The anatomy of a DQG certificate for HPB⁻, (8e, 7o)

The model geometry is Cs, with these bond lengths in Å: B–P 1.79; P–H 1.49. Angle: H–P–B 57°. H is the Coulomb Hamiltonian of 8 electrons in the 7 natural orbitals of a ¹A′ CASSCF/cc-pVDZ solution, with 7 inner orbitals (6 a′, 1 a″) kept full. This finite model is defined by its integrals in double precision, and its lower bounds say nothing about the continuum.

Orbitals (Cs labels; main atomic weights):
1 (a′): on P; P 3p 45%, P 3s 42%
2 (a′): σ(P–H); H 1s 36%, P 3p 36%
3 (a″): π(B–P); P 3p 74%, B 2p 25%
4 (a′): on B; B 2s 62%, B 2p 24%
5 (a″): π*(B–P); B 2p 70%, P 3p 26%
6 (a′): in-plane π*(B–P); B 2p 69%, P 3p 29%
7 (a′): σ*(P–H); H 1s 48%, P 3p 27%

The determinant Φ with occupations |2222000⟩ lies at −365.8992 hartree. E is H's lowest singlet eigenvalue, in millihartree (mEh) from there, and −E will be called the correlation energy. Which spin and symmetry blocks of the D, Q and G conditions carry the lower bound, and which squares hold its slack?

Energy bounds are rounded outwards (lower ones down, upper ones up). The gaps and percentages that follow come from the printed numbers, except the channels' shares in Φ and Ψ, which are rounded to add up to 100%.

⟨H⟩ is linear in the one- and two-electron density matrices (the moments), so its minimum under conditions that every state obeys is a lower bound, here certified in interval arithmetic. The minimizing moments are called the optimum. With annihilators a, occupations n = a†a and their total N, ⟨B†B⟩ ≥ 0 for any linear combination B of monomials aa (D), a†a† (Q) or a†a (G). For aaa (T1) or a†aa (T2), the three-electron terms cancel in ⟨B†B + BB†⟩ ≥ 0. T2′ is ⟨B†B + CC†⟩ ≥ 0, where C is of type a†aa and B adds single annihilators to it. The moments are spin-invariant, and obey the sum rules ⟨X(N − 8)⟩ = ⟨XS_z⟩ = 0 for X = 1 or a†a. So the 8 electrons form 10 singlet and 18 triplet pairs, and the 6 holes 6 and 9. The singlet operators are P(p,q) = (a_p↑a_q↓ + a_q↑a_p↓)/√2, P(p,p) = a_p↑a_p↓ and C(p,q) = (a†_p↑a_q↑ + a†_p↓a_q↓)/√2, and the triplets are represented by R(p,q) = a_p↑a_q↑ and M(p,q) = a†_p↑a_q↓. Each condition thus splits into a singlet and a triplet channel, which are matrices with a row for each operator.

Full CI (260 ¹A′ functions) gives a state Ψ with the leading weights |2222000⟩ 0.928, |2202200⟩ 0.015, |2220020⟩ 0.013, |2022002⟩ 0.0070, |2112110⟩ 0.0065, |2220200⟩ 0.0045 and occupations 1.989, 1.963, 1.954, 1.944, 0.059, 0.056, 0.034. Ψ proves E ≤ −58.035 and is numerically exact, so a lower bound's gap to that is its own slack. DQG gives E ≥ −74.34 in 0.08 s, a gap of 16.305 mEh, or 28% of the correlation energy.

The multipliers found write H − L = Σ w B†B, with L the bound and w ≥ 0 in mEh, up to the sum rules and the spin average. So in Φ the squares add up to −L = 74.34 mEh. These are the largest, with the leading terms of each normalized B (all such details are uncertified).
block | terms of B that annihilate Φ | its other terms | w | ⟨B†B⟩ in Φ | product
G singlet A′ | 0.50 C(3,5) − 0.40 C(2,6) − 0.35 C(6,7) + … | −0.32 C(4,4) + 0.19 C(1,1) + 0.14 C(5,3) + 0.08 C(3,3) − 0.08 C(6,2) + … | 614 | 0.031 | 19.0
Q singlet A′ | 0.81 P†(4,4) + 0.33 P†(2,4) + 0.32 P†(2,2) + … | 0.13 P†(6,6) + 0.09 P†(5,5) + 0.09 P†(6,7) + 0.04 P†(7,7) | 370 | 0.033 | 12.2
G singlet A′ | 0.75 C(2,7) − 0.35 C(4,7) − 0.24 C(7,7) + … | −0.21 C(2,2) + 0.12 C(7,2) + 0.10 C(3,3) + 0.07 C(4,4) − 0.07 C(6,4) + … | 453 | 0.026 | 11.8
Q singlet A′ | 0.88 P†(1,1) + 0.28 P†(2,2) + 0.24 P†(1,2) + … | 0.08 P†(5,5) + 0.07 P†(6,6) + 0.07 P†(7,7) − 0.05 P†(6,7) | 454 | 0.018 | 8.17
That is 69% of the sum.

In Ψ they add up to the gap, and the bound would be exact if every B annihilated Ψ. These are the largest there.
block | terms of B that annihilate Φ | its other terms | w | ⟨B†B⟩ in Ψ | product
G singlet A′ | 0.50 C(3,5) − 0.40 C(2,6) − 0.35 C(6,7) + … | −0.32 C(4,4) + 0.19 C(1,1) + 0.14 C(5,3) + 0.08 C(3,3) − 0.08 C(6,2) + … | 614 | 0.0039 | 2.39
G singlet A′ | 0.75 C(2,7) − 0.35 C(4,7) − 0.24 C(7,7) + … | −0.21 C(2,2) + 0.12 C(7,2) + 0.10 C(3,3) + 0.07 C(4,4) − 0.07 C(6,4) + … | 453 | 0.0028 | 1.27
G singlet A′ | 0.68 C(3,5) + 0.37 C(2,6) − 0.28 C(7,7) + … | −0.22 C(2,2) + 0.20 C(3,3) + 0.06 C(6,4) − 0.06 C(6,2) + … | 155 | 0.0060 | 0.930
G singlet A″ | 0.57 C(5,7) + 0.48 C(2,3) − 0.45 C(6,5) + … | 0.02 C(5,4) + … | 86.6 | 0.0097 | 0.840
That is 33% of the sum.

Each channel's share of those two sums, over all its squares before rounding, and the bound without it:
channel | rows | in Φ | in Ψ | E ≥ without it | factor on the gap
D singlet | 28 | 8% | 4% | −75.84 | ×1.09
D triplet | 21 | < 1% | < 1% | −74.34 | ×1.00
Q singlet | 28 | 37% | 20% | −87.4 | ×1.80
Q triplet | 21 | < 1% | 8% | −75.38 | ×1.06
G singlet | 49 | 49% | 46% | −262 | ×12.5
G triplet | 49 | 6% | 22% | −81.7 | ×1.45

Without the G singlet, the optimum violates G, for example on orbitals 2 [σ(P–H)], 3 [π(B–P)], 4 [on B], 5 [π*(B–P)], 6 [in-plane π*(B–P)] and 7 [σ*(P–H)]. Take B₁ = a†₇↓a₆↓, B₂ = a†₃↓a₅↓ and B₃ = a†₂↑a₄↑.
rounded mean of | Ψ | optimum
B₁†B₁ = n₆↓(1−n₇↓) = n₆↓ − n₆↓n₇↓ | 0.027 | 0.179
B₂†B₂ = (1−n₃↓)n₅↓ = n₅↓ − n₃↓n₅↓ | 0.022 | 0.167
B₃†B₃ = (1−n₂↑)n₄↑ = n₄↑ − n₂↑n₄↑ | 0.017 | 0.034
B₁†B₂ = a†₆↓a₇↓a†₃↓a₅↓ = a†₃↓a†₆↓a₇↓a₅↓ | 0.000 | 0.172
B₁†B₃ = a†₆↓a₇↓a†₂↑a₄↑ = a†₂↑a†₆↓a₇↓a₄↑ | −0.005 | −0.091
B₂†B₃ = a†₅↓a₃↓a†₂↑a₄↑ = −a†₂↑a†₅↓a₄↑a₃↓ | 0.001 | 0.077
For B = B₁ − B₂ + B₃, the last column gives ⟨B†B⟩ = 0.179 + 0.167 + 0.034 − 2×0.172 − 2×0.091 − 2×0.077 = −0.300, against 0.054 in Ψ.

Without the Q singlet, the optimum violates Q, for example on orbitals 3 [π(B–P)] and 5 [π*(B–P)]. Take B₁ = a†₅↑a†₅↓ and B₂ = a†₃↑a†₃↓.
rounded mean of | Ψ | optimum
B₁†B₁ = (1−n₅↑)(1−n₅↓) = 1 − n₅↑ − n₅↓ + n₅↑n₅↓ | 0.964 | 0.945
B₂†B₂ = (1−n₃↑)(1−n₃↓) = 1 − n₃↑ − n₃↓ + n₃↑n₃↓ | 0.016 | 0.006
B₁†B₂ = a₅↓a₅↑a†₃↑a†₃↓ = a†₃↑a†₃↓a₅↓a₅↑ | −0.121 | −0.143
In the last column the cross term's size exceeds the Cauchy–Schwarz limit √(0.945×0.006) = 0.075. For B = B₁ + 5B₂, ⟨B†B⟩ = 0.945 + 25×0.006 − 10×0.143 = −0.335, against 0.154 in Ψ.

Without the G triplet, the optimum violates G, for example on orbitals 3 [π(B–P)] and 5 [π*(B–P)]. Take B₁ = a†₃↑a₃↓ and B₂ = a†₅↑a₅↓.
rounded mean of | Ψ | optimum
B₁†B₁ = (1−n₃↑)n₃↓ = n₃↓ − n₃↑n₃↓ | 0.007 | 0.007
B₂†B₂ = (1−n₅↑)n₅↓ = n₅↓ − n₅↑n₅↓ | 0.007 | −0.001
B₁†B₂ = a†₃↓a₃↑a†₅↑a₅↓ = a†₃↓a†₅↑a₅↓a₃↑ | −0.005 | −0.011
The last column's −0.001 for B₂ is already impossible, and the cross term makes it worse. For B = B₁ + B₂, ⟨B†B⟩ = 0.007 − 0.001 − 2×0.011 = −0.016, against 0.004 in Ψ.

Without the D singlet, the optimum violates D, for example on orbitals 4 [on B], 5 [π*(B–P)] and 6 [in-plane π*(B–P)]. Take B₁ = a₄↓a₄↑, B₂ = a₅↓a₅↑ and B₃ = a₆↓a₆↑.
rounded mean of | Ψ | optimum
B₁†B₁ = n₄↑n₄↓ | 0.9656 | 0.9604
B₂†B₂ = n₅↑n₅↓ | 0.0228 | 0.0287
B₃†B₃ = n₆↑n₆↓ | 0.0180 | 0.0229
B₁†B₂ = a†₄↑a†₄↓a₅↓a₅↑ | −0.0662 | −0.0885
B₁†B₃ = a†₄↑a†₄↓a₆↓a₆↑ | −0.1124 | −0.1206
B₂†B₃ = a†₅↑a†₅↓a₆↓a₆↑ | 0.0110 | −0.0021
For B = 2B₁ + 7B₂ + 11B₃, the last column gives ⟨B†B⟩ = 4×0.9604 + 49×0.0287 + 121×0.0229 − 28×0.0885 − 44×0.1206 − 154×0.0021 = −0.0890, against 2.0524 in Ψ.

Without the Q triplet, the optimum violates Q, for example on orbitals 3 [π(B–P)] and 5 [π*(B–P)]. For B = a†₃↑a†₅↑, B†B = (1−n₃↑)(1−n₅↑) = 1 − n₃↑ − n₅↑ + n₃↑n₅↑ has the mean 0.001 in Ψ, but −0.003 in that optimum.

Dropping a single symmetry block of G gives these lower bounds, and factors on the gap.
symmetry | rows | singlet | triplet
A′ | 29 | −261 (×12.4) | −81.3 (×1.43)
A″ | 20 | −77.27 (×1.18) | −74.65 (×1.02)

Adding three-index channels to DQG, one at a time:
added | rows | E ≥ | gap closed | seconds
T1 doublet | 112 | −62.83 | 71% | 0.2
T1 quartet | 35 | −71.31 | 19% | 0.09
T2′ doublet | 350 | −58.559 | 97% | 0.9
T2′ quartet | 147 | −62.94 | 70% | 0.2
all four | 644 | −58.555 | 97% | 1.2